Model of an ion on its second red and first blue sidebands: bounds on ⟨σz⟩

A doublet (σz = ±1, σ₊ = σ₋† = |↑⟩⟨↓|) couples to an untruncated oscillator a. In units of a's quantum,
H = a†a + 0.5σz + 0.2(a²σ₊ + a†²σ₋) + 1.5(a†σ₊ + aσ₋).
Enclose ⟨σz⟩ in the lowest of the states that H connects to |0,↑⟩ (no quanta).

Bounds are rounded outwards (lower ones down, upper ones up), and pivots are rounded down. Widths come from the printed numbers.

aσ₋ annihilates |0,↑⟩, and a†²σ₋ and a†σ₊ alternately generate |0,↑⟩, |2,↓⟩, |3,↑⟩, |5,↓⟩, |6,↑⟩, …. In this chain d(n) = ⟨n|H|n⟩ and β(n) = ⟨n−1|H|n⟩², counting sites from 0.
|3j,↑⟩: d(2j) = 3j + 0.5, β(2j) = 2.25(3j).
|3j+2,↓⟩: d(2j+1) = (3j+2) − 0.5 = 3j + 1.5, β(2j+1) = 0.04(3j+2)(3j+1).
Thus d = 0.5, 1.5, 3.5, 4.5, 6.5, 7.5, 9.5, 10.5, … and β = 0, 0.08, 6.75, 0.8, 13.5, 2.24, 20.25, 4.4, ….

The lowest state is a trial state for H + εσz, whose lowest level therefore obeys E(ε) ≤ E(0) + ε⟨σz⟩. So E(0) is needed from above, and E(±ε) from below. The state ψ = (30, −100, 71, −22, 12, −3, 1) has Σψ² = 16579 and Σdψ² = 450 + 15000 + 17643.5 + 2178 + 936 + 67.5 + 9.5 = 36284.5, and the links subtract 2(3000√0.08 + 7100√6.75 + 1562√0.8 + 264√13.5 + 36√2.24 + 3√20.25) ≥ 43458.6, so ⟨H⟩ ≤ (36284.5 − 43458.6)/16579 ≤ −0.4327. Its own value of σz, (900 − 10000 + 5041 − 484 + 144 − 9 + 1)/16579 ≈ −0.266, is no bound.

For ε = 0.05, d(2j) = 3j + 0.55 and d(2j+1) = 3j + 1.45. For any weight q > 0, a link can lower the energy by at most qψ(n)² + (β/q)ψ(n−1)², by a completed square. So H ≥ diag R, with R(n) = d(n) − q(n) − β(n+1)/q(n+1) and q(0) = 0. The weights q(2j) = 0.9(3j) and q(2j+1) = 0.64(3j+2) give
R(2j) = 3j + 0.55 − 0.9(3j) − 0.0625(3j+1) = 0.1125j + 0.4875,
R(2j+1) = 3j + 1.45 − 0.64(3j+2) − 2.5 = 1.08j − 2.33.
Beyond site 6, R(n) ≥ R(7) = 0.91 ≥ x = −0.4467, so there the pivots of H − x, eliminated inwards by p(n) = d(n) − x − β(n+1)/p(n+1), are at least q(n). From q(7) = 7.04, rounding down:
p(6): 9.9967 − 4.4/7.04 → 9.3717
p(5): 7.8967 − 20.25/9.3717 → 5.7359
p(4): 6.9967 − 2.24/5.7359 → 6.6061
p(3): 4.8967 − 13.5/6.6061 → 2.8531
p(2): 3.9967 − 0.8/2.8531 → 3.7163
p(1): 1.8967 − 6.75/3.7163 → 0.0803
p(0): 0.9967 − 0.08/0.0803 → 0.0004
All are positive, so E(0.05) ≥ −0.4467.

For ε = −0.05, d(2j) = 3j + 0.45 and d(2j+1) = 3j + 1.55. The same q gives R(2j) = 0.1125j + 0.3875 and R(2j+1) = 1.08j − 2.23. Beyond site 6, R(n) ≥ R(8) = 0.8375 ≥ x = −0.4205, and from q(7) = 7.04:
p(6): 9.8705 − 4.4/7.04 → 9.2455
p(5): 7.9705 − 20.25/9.2455 → 5.7802
p(4): 6.8705 − 2.24/5.7802 → 6.4829
p(3): 4.9705 − 13.5/6.4829 → 2.888
p(2): 3.8705 − 0.8/2.888 → 3.5934
p(1): 1.9705 − 6.75/3.5934 → 0.092
p(0): 0.8705 − 0.08/0.092 → 0.0009
So E(−0.05) ≥ −0.4205.

Hence ⟨σz⟩ ≥ (−0.4467 + 0.4327)/0.05 = −0.28 and ⟨σz⟩ ≤ (−0.4327 + 0.4205)/0.05 = −0.244. With more digits in the energies:
last site kept | ε | lower | upper | width/range of σz
3 | ±0.1 | −0.82 | 0.26 | 0.54
3 | ±0.01 | −5.5 | 4.9 | 5.2
3 | ±0.001 | −52 | 51 | 52
6 | ±0.1 | −0.286 | −0.238 | 0.024
6 | ±0.01 | −0.274 | −0.252 | 0.011
6 | ±0.001 | −0.35 | −0.17 | 0.090
12 | ±0.1 | −0.285 | −0.239 | 0.023
12 | ±0.01 | −0.2650 | −0.2605 | 0.0023
12 | ±0.001 | −0.26298 | −0.26252 | 2.3e-4

The curvature −E″(0) ≈ 0.45 adds about 0.45|ε| to the width at small ε, while errors in the energies are divided by |ε|. From the row with last site 12 and ε = ±0.001, −0.26298 ≤ ⟨σz⟩ ≤ −0.26252.